Pairing of 28 active spin-½ fermions in momentum shells of a periodic square: quasi-spin bounds

The model keeps six levels at ε = 0, 1, 2, 4, 5, 8 (in model units), with room for Ω = 1, 4, 4, 4, 8, 4 time-reversed pairs. All 28 spin-½ fermions are paired (seniority 0). With p_j pairs in level j, and S₊ = Σ S_j₊ creating a pair in any state,
H = 2 p₂ + 4 p₃ + 8 p₄ + 10 p₅ + 16 p₆ − G S₊S₋, G = 0.8.
Bound the lowest energy E in this sector.

Bounds are rounded outwards (lower ones down, upper ones up), and the terms that go into them to the safe side. Gaps come from the printed numbers, unless stated otherwise.

The levels are quasi-spins 1/2, 2, 2, 2, 4, 2, with S_j₊S_j₋ = p_j(Ω_j − p_j + 1). The Fermi sea p = (1, 4, 4, 4, 1, 0) gives E ≤ 66 − 0.8·(1·1 + 4·1 + 4·1 + 4·1 + 1·8) = 49.2. The total quasi-spin is ≤ 25/2, so its Casimir gives S₊S₋ ≤ 14·12 = 168 and E ≥ 66 − 0.8·168 = −68.4. The state φ that attains 168 fills each level to 14/25, and has energy (14/25)·200 − 134.4 ≤ −22.4.

Cauchy–Schwarz. Here the hole ordering S₊S₋ = S₋S₊ + 3 does better. With weights w = 0.05, 0.14, 0.14, 0.18, 0.31, 0.18 of sum 1, S₋S₊ ≤ Σ S_j₋S_j₊/w_j, so H ≥ Σ f_j(p_j) − 2.4 with convex f_j:
f₁ = −(0.8/0.05)(p + 1)(1 − p), increments 16.0
f₂ = 2 p − (0.8/0.14)(p + 1)(4 − p), increments −9.4, 2.0, 13.4, 24.9
f₃ = 4 p − (0.8/0.14)(p + 1)(4 − p), increments −7.4, 4.0, 15.4, 26.9
f₄ = 8 p − (0.8/0.18)(p + 1)(4 − p), increments −0.9, 8.0, 16.9, 25.8
f₅ = 10 p − (0.8/0.31)(p + 1)(8 − p), increments −5.5, −0.3, 4.8, 10.0, 15.2, 20.3, 25.5, 30.6
f₆ = 16 p − (0.8/0.18)(p + 1)(4 − p), increments 7.1, 16.0, 24.9, 33.8
The 14 smallest increments end at 15.4 (next: 16.0) and give p = (0, 3, 3, 2, 5, 1), so E ≥ −16 − 16.86 − 10.86 − 10.67 + 3.54 − 10.67 − 2.4 ≥ −64.0.

Schur complement. The state φ draws 14 of 25 places without replacement, so its energy variance is (14·11/24)·[2160/25 − (200/25)²] ≤ 143.74. Orthogonal to φ the quasi-spin is ≤ 23/2, so S₊S₋ ≤ 13·11 and H ≥ 66 − 0.8·143 = −48.4. The lower root of (−22.4 − E)(−48.4 − E) = 143.74 gives E ≥ −53.1.

Two-level pieces. Write H as a sum of five pieces, each with one step of the spectrum and a share of G, so that E is at least the sum of their minima. With q pairs above level k, a piece is tridiagonal in q, for two quasi-spins that Perron–Frobenius makes maximal.
k | piece | quasi-spins | q | lowest ≥
1 | 2 q − 0.008 S₊S₋ | 1/2, 12 | 13 to 14 | 24.73
2 | 2 q − 0.096 S₊S₋ | 5/2, 10 | 9 to 14 | 4.77
3 | 4 q − 0.264 S₊S₋ | 9/2, 8 | 5 to 14 | −11.98
4 | 2 q − 0.144 S₊S₋ | 13/2, 6 | 1 to 12 | −12.54
5 | 6 q − 0.288 S₊S₋ | 21/2, 2 | 0 to 4 | −39.18
Piece 1 has diagonal (24.744, 26.768) and off-diagonal −0.008·(√154). Shifted by −24.73, its pivots are 0.0140, 1.3 > 0.
Piece 2 has diagonal (7.152, 8.672, 10.576, 12.864, 15.536, 18.592) and off-diagonal −0.096·(√550, √880, √972, √832, √490). Shifted by −4.77, its pivots are 2.38, 1.77, 1.23, 0.837, 1.61, 11 > 0.
Piece 5 has diagonal (−32.256, −28.848, −24.288, −18.576, −11.712) and off-diagonal −0.288·(√448, √702, √720, 22). Shifted by 39.18, its pivots are 6.92, 4.97, 3.17, 1.74, 4.4 > 0.
Summing all five, E ≥ −34.20.

Barta. No off-diagonal element of H is positive, so E is at least the least local energy Hψ/ψ of any ψ > 0. With the amplitude Π x_j^p_j on each placement of the 14 pairs, Hψ/ψ = Σ 2ε_j p_j − G[14 + (Σ p_j/x_j)(Σ (Ω_j − p_j) x_j)]. For x = 1, 0.92, 0.85, 0.72, 0.64, 0.47, the five lowest of the 1,038 fillings p and the highest are
(1, 4, 4, 0, 5, 0): 74 − 0.8·(14 + 17.8663·6.68) ≥ −32.68
(1, 4, 4, 1, 4, 0): 72 − 0.8·(14 + 17.693·6.6) ≥ −32.62
(1, 4, 4, 2, 3, 0): 70 − 0.8·(14 + 17.519·6.52) ≥ −32.58
(1, 4, 4, 4, 1, 0): 66 − 0.8·(14 + 17.17177·6.36) ≥ −32.57
(1, 4, 4, 3, 2, 0): 68 − 0.8·(14 + 17.346·6.44) ≥ −32.57
(0, 0, 2, 4, 8, 0): 120 − 0.8·(14 + 20.4085·8.26) ≥ −26.06
So E ≥ −32.68.

The projected BCS state (S₁₊ + 0.91 S₂₊ + 0.83 S₃₊ + 0.68 S₄₊ + 0.61 S₅₊ + 0.45 S₆₊)¹⁴|0⟩/14! has a squared norm of about 154, the t¹⁴ coefficient of (1 + t) (1 + 0.8281 t)⁴ (1 + 0.6889 t)⁴ (1 + 0.4624 t)⁴ (1 + 0.3721 t)⁸ (1 + 0.2025 t)⁴. It has ⟨p⟩ ≈ 0.745, 2.82, 2.66, 2.27, 4.08, 1.42 and, from unrounded values, Σ 2ε_j⟨p_j⟩ ≤ 98.0233 and ⟨S₊S₋⟩ ≥ 159.396, so E ≤ 98.0233 − 0.8·159.396 ≤ −29.493. Barta's least and greatest local energies Hψ/ψ for a converged ψ > 0 (1,038 components, 40 ms) give −29.498 ≤ E ≤ −29.497, with ⟨p⟩ ≈ 0.744, 2.83, 2.66, 2.26, 4.09, 1.42. That upper bound is a gain of 78.697 on the sea, of which this projected state misses 0.0051%.

The column G = 0.8 gives the gap from each lower bound above to −29.497, as a share of that gain. The other two use their own gains, and retuned, unrounded bounds.
method | G = 0.2 | G = 0.8 | G = 3.2 | time
Casimir | 358% | 49% | 10% | <1 ms
Cauchy–Schwarz | 114% | 44% | 36% | 0.1 s
Schur | 331% | 30% | 0.47% | <1 ms
two-level pieces | 89% | 6.0% | 0.32% | 0.2 s
Barta | 53% | 4.0% | 0.20% | 50 ms